Exactly solvable pieces for the spin-2 Heisenberg model on the diamond lattice

Spins 2 sit on the infinite diamond lattice. Its 3D cell has two sites (A1, A2), and A2(1,0,0) is A2 shifted by (1,0,0) cells. Each cell's four bonds are equivalent, with J = 1: A1–A2, A1–A2(1,0,0), A1–A2(0,1,0), A1–A2(0,0,−1).
H = Σ J Sᵢ·Sⱼ counts each bond once, with ħ = 1. Bound the ground-state energy per site, e.

Decimal bounds are rounded outwards (lower ones down, upper ones up). Gaps and percentages come from the printed numbers.

Let c be the mean of ⟨S·S⟩ over the bonds. There are 2 bonds per site, so e = 2c. An operator inequality on a small piece, averaged over its symmetry copies, constrains c in any state. Minimizing e under such constraints gives a lower bound. A piece's sites are numbered as listed, and a sum of spins shares its letter with its quantum number.

Single bonds allow −6 ≤ c ≤ 4, so e ≥ −12, with the optimum c = −6.

Stars.
(a) On the four-arm star {A1, A2, A2(1,0,0), A2(0,1,0), A2(0,0,−1)}, K = S₂+S₃+S₄+S₅ and T = S₁+K give S₁·K = (1/2)T(T+1) − (1/2)K(K+1) − 3, with minimum −18 at (K, T) = (8, 6) (next −16 at (7, 5), then −14 at (6, 4)). Its four bonds give 4c ≥ −18, which the last optimum's −24 violates.
By (a), e = (1/2)(4c) ≥ −9, now at c = −9/2.

Trial states give upper bounds.
Put A2 down and A1 up in every cell. Then 4 of 4 bonds are antiparallel, so c = −4 and e ≤ −8.
On each antiparallel bond, with i up and j down, now apply exp(−2iθ SˣᵢSʸⱼ), and write s = sin θ, u = cos θ. These gates commute, and a partner of spin S shortens a site's mean spin by u^(2S). Summing 2S over a site's partners gives m = 16. With g = uᵐ⁻¹, a gated bond's ⟨S·S⟩ is multiplied by gᵢgⱼ + s(gᵢ + gⱼ):
  c = −4u³⁰ − 8su¹⁵
At s = 0.06, c ≈ −4.2565 and e ≤ −8.5130.

Each row keeps the pieces above it, except in the last column. Gaps run from the exact fractions above to the −8.5130 of the gated state, relative to its magnitude.
pieces added | inequalities kept for these pieces (the strongest for each left side) | e ≥ | gap | e ≥ from these and single bonds
single bonds | 2 | −12.0000 | 41% | −12.0000
stars | 1 | −9.0000 | 5.7% | −9.0000

So −9.0000 ≤ e ≤ −8.5130.